Two-dimensional H in a harmonic well and in an electric field of 0.04, odd in x: a short moment bootstrap, with its complete proof

An electron moves in the xz plane at distance r from a nucleus of charge 1 fixed at the origin. A harmonic trap centred on the origin has frequency 0.15 along z and 0 across. An electric field of 0.04 is parallel to z. E is the lowest level that is odd in x. In atomic units
  H = −∇²/2 + V, with V = −1/r + z/25 + 9z²/800.
A large variational calculation gives a computed E, which guides the searches but is not used in the proofs. The task is to bound E from both sides without a basis set, by a proof that can be checked by hand.

The configurations are |z| ≤ r. The lowest state is unique and has no nodes beyond those that its symmetry forces, so it is χ times a function of r and z, where χ = x. As ∇²χ = 0, ∇²(χf) = χΔf, where Δf = ∇²f + 2∇χ·∇f/χ. Then
  |∇r|² = 1, |∇z|² = 1, ∇r·∇z = z/r, Δr = 3/r, Δz = 0.

Let ψ be the lowest state, ⟨X⟩ the mean of X with weight |ψ|², and g = ∇ ln(ψ/χ). For any function f, ⟨f(H − E)⟩ = 0, which after integrating by parts reads
  ⟨f|g|²/2 + f(V − E) − Δf/4⟩ = 0.
For any vector field Y, integrating by parts gives
  ⟨Y·g + div Y/2⟩ = 0,
where div includes the weight |χ|², so that div(h∇v) = ∇h·∇v + hΔv. Here Y and ∇f must stay bounded near the charges, have no jumps, and grow at most like a power, so that no boundary term is left. The bootstrap keeps a few of these identities, forgets that they come from a wave function, and allows any probability distribution of the configuration and of g that satisfies them. The bound is the lowest energy of any allowed distribution. An identity that this distribution already satisfies can't improve it alone. One that it violates may not either, if other distributions tie with it. To prove a bound, add the identities with multipliers, so that f and Y become sums, and κ multiplies the virial theorem, ⟨|g|²/2 − V′/2⟩ = 0, where V′ is the derivative of V with respect to a dilation, which multiplies each term by its degree in length. Completing the square in g gives
  ⟨f(V − E) − κV′/2 − Δf/4 + div Y/2 − |Y|²/(2(f + κ))⟩ ≤ 0, provided that f ≥ 0 and f + κ ≥ 0.
So if the function in these brackets is nowhere negative with E₀ in place of E, then (E − E₀)⟨f⟩ ≥ 0, and E ≥ E₀. “Proved” means that this was verified rigorously for all configurations by Bernstein subdivision. Proved bounds are rounded outwards. Limits are for ε → 0⁺, and a vanishing probability can still add to a mean that is large there. The distributions are rounded, so they meet even the kept identities only to within about 3% of their terms.

Each round scans a list of 18 simple identities for single additions, taking each f with its matching Y. It also looks for groups, by adding all the identities up to some degree and, if they gain, dropping the least useful in turn. It sets aside additions that gain too little, are numerically doubtful, or would bring more than 6 new identities or 9 in all. Of the rest it keeps the one with the largest estimate of ln(old gap/new gap)/(n + 1), even if another has a better bound. Here n is the number of identities added, and the gap is to the computed E. Any other additions shown are picked afterwards, and only if their bounds are worse and don't nearly tie. The tests on the distributions also come afterwards, and play no part in the choice.

Start with (1) and (2):
  (1) f = 1: ⟨|g|²⟩/2 − ⟨1/r⟩ + ⟨z⟩/25 + 9⟨z²⟩/800 − E = 0.
  (2) Y = ∇r: ⟨∇r·g⟩ + 3⟨1/r⟩/2 = 0.
With f = 1 and Y = 0.667∇r, E ≥ −0.259 is proved.
The allowed distribution with the lowest energy is about this one (computed), which no wave function has:
  probability 0.79 at r = 1.78, z = −1.78 (along −z), with g = −0.667∇r
  probability 0.21 at r = 1/ε + 2, z = −2 (far away, at 90° to +z), with g = −0.667∇r

Round 1. Some of the candidate identities, tested on this distribution with E = −0.259:
  (3) Y = ∇z: ⟨∇z·g⟩ = 0.
    Here the left side is 0.527.
  (4) Y = z∇z: ⟨z∇z·g⟩ + 1/2 = 0.
    Here the left side is −0.938 + 0.500 ≈ −0.438.
  (5) The virial theorem, from ⟨[H, G]⟩ = 0 for the generator G of dilations: ⟨|g|²⟩/2 − ⟨1/r⟩/2 − ⟨z⟩/50 − 9⟨z²⟩/800 = 0.
    Here the left side is 0.222 − 0.222 + 0.037 − 0.038 ≈ −0.001.
  (6) f = r²: ⟨r²|g|²⟩/2 − 2 − ⟨r⟩ + ⟨r²z⟩/25 + 9⟨r²z²⟩/800 − E⟨r²⟩ = 0.
    Here the left side tends to +∞.
  (7) Y = r²∇r: ⟨r²∇r·g⟩ + 5⟨r⟩/2 = 0.
    Here the left side tends to −∞.
  (8) Y = z∇r: ⟨z∇r·g⟩ + 2⟨z/r⟩ = 0.
    Here the left side is 1.22 − 1.58 ≈ −0.36.
Adding identities to those kept so far would give (computed):
  (5): no gain (meaning under about 1% of what is left to gain)
  (6) and (7): no gain
  (3), (4) and (8): E ≥ −0.227
  (3): no gain
Keep (3), (4) and (8). Leaving one of them out would give, for example (computed):
  (3) and (4) alone: E ≥ −0.243
  (3) and (8) alone: E ≥ −0.234
With none left out, the optimum is near f = 1 and Y = (0.673 + 0.0331z)∇r + (0.125 + 0.0258z)∇z.
The search goes on, and adds identities in two more rounds. A short proof is then sought for each round in turn, from the last back, and this is the latest round that gives one. The best bound proved along the way, by Bernstein subdivision, is E ≥ −0.21125, with f = 1 + 0.017z² and Y = (0.6671 + 0.0438z + 0.024z²)∇r + (0.129 + 0.0564z − 0.0031z²)∇z.

No short proof is found for E₀ = −0.23, so settle for E₀ = −0.233. Try larger and larger scales for the multipliers, rounding them to whole numbers one at a time and optimizing the rest again. The shortest proof found has f = 100 and Y = (68 + 3z)∇r + (12 + 3z)∇z. Then
  Δf = 0
  div Y = 204/r + 3 + 12z/r
  |Y|² = (68 + 3z)² + (12 + 3z)² + 2z(12 + 3z)(68 + 3z)/r
  U = f(V − E₀) − Δf/4 + div Y/2 = 2/r + 24.8 + 6z/r + 4z + 1.125z²
No term of f is negative, so it remains to show that 2fU ≥ |Y|². Multiply by D = 20r, which is positive:
  2DU = 80 + 992r + 240z + 160rz + 45rz²
  D|Y|² = 95360r + 32640z + 9600rz + 9600z² + 360rz² + 360z³
  N = D(2fU − |Y|²) = 8000 + 3840r − 8640z + 6400rz − 9600z² + 4140rz² − 360z³
First put r = v + w and z = v, with v ≥ 0 and w ≥ 0. Then
  N = 8000 − 4800v + 3840w − 3200v² + 6400vw + 3780v³ + 4140v²w
Rounding each coefficient down gives N ≥ 100Q, where
  Q = 80 − 48v + 38w − 32v² + 64vw + 37v³ + 41v²w = 20(2 − v)² + 26v(1 − v)² + 6v + 38w + 64vw + 11v³ + 41v²w
For the remaining configurations put r = v + w and z = −v, with v ≥ 0 and w ≥ 0. Then
  N = 8000 + 12480v + 3840w − 16000v² − 6400vw + 4500v³ + 4140v²w
Rounding each coefficient down gives N ≥ 100Q, where
  Q = 80 + 120v + 38w − 160v² − 64vw + 45v³ + 41v²w = 32w(1 − v)² + 44v(2 − v)² + 3(7 − 3v)²/2 + 13/2 + 7v + 6w + 5v²/2 + v³ + 9v²w
In the final forms, every term is a product of squares and of factors that are nonnegative in the allowed ranges, so N ≥ 0 everywhere, and E ≥ −0.233.

For an upper bound, try ψ = χP exp(−S), with S = αr and P a polynomial. With the parameters optimized (computed), a constant polynomial gives −0.1939.
For one more term in it, eight candidates are tried. The best, and a few of those that do clearly worse, would give:
  z: −0.2070
  r: −0.1948
  z²: −0.1974
Keep z.
The other seven are tried for the next term, and are listed in the same way:
  r: −0.2070
  r²z: −0.2070
  rz²: −0.2077
  z²: −0.2079
Keep z².

Take S = 7r/10 and P = 66 − 8z − z². By the variational principle E ≤ ⟨WP² + |∇P|²/2⟩/⟨P²⟩, where ⟨X⟩ is now the mean of X with weight |χ|² exp(−2S). Here
  W = V + ΔS/2 − |∇S|²/2 = 1/(20r) − 49/200 + z/25 + 9z²/800
  P² = 4356 − 1056z − 68z² + 16z³ + z⁴
  |∇P|²/2 = 32 + 16z + 2z²
Averaged over directions with weight |χ|², z → 0, z² → r²/4, z³ → 0, z⁴ → r⁴/8, z⁵ → 0 and z⁶ → 5r⁶/64. The radial integral has the weight r³, with r from 0 to ∞. Every integrand is then a polynomial times an exponential, and ∫rⁿ exp(−kr) = n!/kⁿ⁺¹. This gives ⟨1/r⟩ = 7/15, ⟨z/r⟩ = 0, ⟨z²/r⟩ = 5/7, ⟨z⟩ = 0, ⟨z³/r⟩ = 0, ⟨z²⟩ = 125/49, ⟨z⁴/r⟩ = 1875/343, ⟨z³⟩ = 0, ⟨z⁴⟩ = 9375/343, ⟨z⁵⟩ = 0 and ⟨z⁶⟩ ≈ 627.5.
With the exact means, ⟨P²⟩ ≈ 4209.9 and ⟨WP² + |∇P|²/2⟩ ≈ −873.93, which proves E ≤ −0.2075.

Together, −0.233 ≤ E ≤ −0.2075, a window of 0.0255.